Weighted clusters for the transverse-field Ising ferromagnet on a partly bond-decorated deltoidal trihexagonal lattice, J = (−1, −0.5, −1), h = 2.5

Spins 1/2 with Pauli matrices X, Y, Z sit on the infinite deltoidal trihexagonal lattice with an extra site on each bond of one kind. Its 2D cell has twelve sites (A, B1 to B3, C1, C2, D1 to D6), and D2(1,−1) is D2 shifted by (1,−1) cells. Each cell's 18 bonds form three symmetry classes:
class 1, J₁ = −1: B1–D1, B1–D2, B2–D5, B2–D6, B3–D3, B3–D4 (making three-site paths)
class 2, J₂ = −0.5: A–D1, A–D2(1,−1), A–D3, A–D4(0,−1), A–D5, A–D6(1,0) (making six-arm stars)
class 3, J₃ = −1: B1–C1, B1–C2, B2–C1, B2–C2(0,−1), B3–C1(1,0), B3–C2 (original bonds, making a connected net)
H = Σ J ZᵢZⱼ − h Σ Xᵢ counts each bond once, with h = 2.5. Bound the ground-state energy per site, e.

Bounds are rounded outwards (lower ones down, upper ones up), and a tiny safety margin can shift even round values. Gaps and percentages come from the printed numbers.

Let z₁, z₂, z₃ be the means of ⟨ZZ⟩ over each class and x(A), x(B), x(C), x(D) those of ⟨X⟩ over each letter's sites. Then e = −0.5 z₁ − 0.25 z₂ − 0.5 z₃ − (5/24)x(A) − 0.625 x(B) − (5/12)x(C) − 1.25 x(D). A site's X term anticommutes with its half of its bonds, of norm 1.5 at an A site, 2 at a B site, 1.5 at a C site and 0.75 at a D site. Their squares add, so e ≥ −(1/12)√(2.5² + 1.5²) − (1/4)√(2.5² + 2²) − (1/6)√(2.5² + 1.5²) − (1/2)√(2.5² + 0.75²) ≥ −2.8343.

Any state bounds e from above. These repeat a unit along the given cell vectors, perhaps with commuting or disjoint gates on top, so that interval arithmetic can evaluate them on the infinite lattice.
optimized unit | repeated by | e ≤
twelve unentangled spins | (1,0) (0,1) | −2.5180
twelve spins with 18 commuting gates exp(−iθSᶻSᶻ), one a bond, in local axes | (1,0) (0,1) | −2.6090
one 12-site cluster | (1,0) (0,1) | −2.5913
two 12-site clusters joined by five 4-site gates | (1,0) (1,−2) | −2.6133

For Anderson's cluster bound, spread one cell's total couplings, −6 for z₁, −3 for z₂, −6 for z₃, −2.5 for x(A), −7.5 for x(B), −5 for x(C) and −15 for x(D), over the matching terms in a cluster, to make an operator W. Averaged over its symmetry copies, ⟨W⟩ = 12e in the ground state, so e ≥ λ/12 for its lowest eigenvalue λ. The weights can be tuned, and other terms added with weights that cancel over equivalent places, since neither changes that average. These are five of 38 clusters tried with tuned weights, each the best trade-off of bound and simplicity in its size range, except III, picked as a weaker contrast:
I, B1 with its four neighbours and two further sites: B1, D1, D2, C1, C2, A, A(−1,1)
II, a class-3 bond with its five neighbours and two further sites: B1, C1, C2, D1, D2, B2, B3(−1,0), A, A(−1,1)
III, B1 with its four neighbours and four further sites: B1, D1, D2, C1, C2, A, A(−1,1), D1(−1,1), D2(1,−1)
IV, B1 with its four neighbours and six further sites: B1, D1, D2, C1, C2, A, A(−1,1), B2, B3, B2(0,1), B3(−1,0)
V, a class-3 bond with its five neighbours and six further sites: B1, C1, C2, D1, D2, B2, B3(−1,0), D5, D4(−1,0), A, A(−1,1), B3, B2(0,1)

The table has certified lower bounds on e, with the number of free weights in brackets. The gap is from a row's best bound to the best trial state's energy, relative to that energy's magnitude, 2.6133.
cluster | sites | bonds by class | equal weights | tuned weights | added pair terms | added three-site terms | gap | seconds
I | 7 | 2+2+2 | −2.6570 | none free | none free | none free | 1.7% | <0.1
II | 9 | 2+2+4 | −2.6796 | −2.6369 (4) | −2.6318 (20) | −2.6317 (89) | 0.70% | 1
III | 9 | 2+4+2 | −2.6798 | −2.6539 (2) | −2.6537 (4) | −2.6537 (6) | 1.5% | 0.3
IV | 11 | 2+2+6 | −2.6762 | −2.6337 (2) | −2.6286 (10) | −2.6285 (35) | 0.58% | 2
V | 13 | 4+4+6 | −2.6592 | −2.6305 (9) | −2.6260 (61) | not run | 0.49% | 21
On V, tuned weights close 63% of the gap from −2.6592 and added pair terms 9.8%.

Number the sites of II from 1 to 9. Each row's terms share its weight evenly.
for | terms | equal weight | mean in a ground state of that W | tuned weight
z₁ | 1–4, 1–5 | −6 | 0.322 | −6
z₂ | 4–8, 5–9 | −3 | 0.210 | −3
z₃ | 1–2 | −1.5 | 0.355 | −2.7
z₃ | 1–3 | −1.5 | 0.326 | −1.5
z₃ | 2–6, 2–7 | −3 | 0.315 | −1.8
x(A) | 8, 9 | −2.5 | 0.968 | −2.5
x(B) | 1 | −2.5 | 0.798 | −7
x(B) | 6, 7 | −5 | 0.947 | −0.5
x(C) | 2 | −2.5 | 0.854 | −4.6
x(C) | 3 | −2.5 | 0.943 | −0.4
x(D) | 4, 5 | −15 | 0.932 | −15
Equal weights let x(B) be 0.798 on site 1 but 0.947 on the equivalent site 6. Tuning gives these two terms the weights −7.0 and −0.25, and both means become 0.888 in a mixture of the tuned W's lowest states. With these rounded weights, interval Cholesky factorization proves W ≥ −31.6428, so e ≥ −2.6369.

That optimum still tells apart operators that the lattice makes equivalent. Added terms equalize the set below, the best of up to four tried, using one of the 16 further free weights.
added terms | mean beforehand | weight
Z₁Z₆, Z₁Z₇ | 0.168 | −0.25
Z₆Z₇ | 0.381 | 0.25
The eleven earlier weights are now −6, −3, −2.56, −1.57, −1.87, −2.5, −7.5, 0, −4.39, −0.61, −15. With this rounding, W ≥ −31.6029, so e ≥ −2.6336, a gain of 0.0033. The table's −2.6318 comes from a separate certificate, with all 20 free weights tuned to seven decimals.

The best lower bound is the table's entry for V with added pair terms, whose certificate isn't printed. So −2.6260 ≤ e ≤ −2.6133, which is 0.0953 to 0.1080 below the unentangled state's −2.5180. Quantum Monte Carlo on 768 sites at temperature 1/10 gives an uncertified −2.6169 ± 0.0005.
uncertified mean | optimum of cluster V | best trial state | difference × coefficient in e
z₁ | 0.2212 | 0.2057 | 0.0078
z₂ | 0.1603 | 0.0996 | 0.0152
z₃ | 0.2521 | 0.2016 | 0.0253
x(A) | 0.9689 | 0.9701 | −0.0003
x(B) | 0.9013 | 0.9203 | −0.0119
x(C) | 0.9130 | 0.9385 | −0.0106
x(D) | 0.9629 | 0.9732 | −0.0129
The last column adds up to 0.0126, which differs from cluster V's gap of 0.0127 owing to rounding.

Retuning cluster IV, without added terms, at other values of h gives these bounds, beside some of its uncertified means:
h | e ≥ | x(A) | x(B) | x(C) | x(D)
1 | −1.4848 | 0.43 | 0.30 | 0.34 | 0.59
1.5 | −1.7754 | 0.76 | 0.56 | 0.59 | 0.80
2 | −2.1776 | 0.95 | 0.80 | 0.83 | 0.92
3 | −3.1084 | 0.99 | 0.93 | 0.95 | 0.97
3.5 | −3.5915 | 0.99 | 0.95 | 0.96 | 0.98
4.5 | −4.5701 | 1.00 | 0.97 | 0.98 | 0.99
Used as a trial state at another h, the original ground state has energy e + (−(1/12)x(A) − 0.25 x(B) − (1/6)x(C) − 0.5 x(D))(h − 2.5), which can't be below that row's bound. Since e ≤ −2.6133, h = 3.5 gives (1/12)x(A) + 0.25 x(B) + (1/6)x(C) + 0.5 x(D) ≤ (−3.5915 + 2.6133)/(−1) ≤ 0.979 and h = 2 gives (1/12)x(A) + 0.25 x(B) + (1/6)x(C) + 0.5 x(D) ≥ (−2.1776 + 2.6133)/0.5 ≥ 0.871.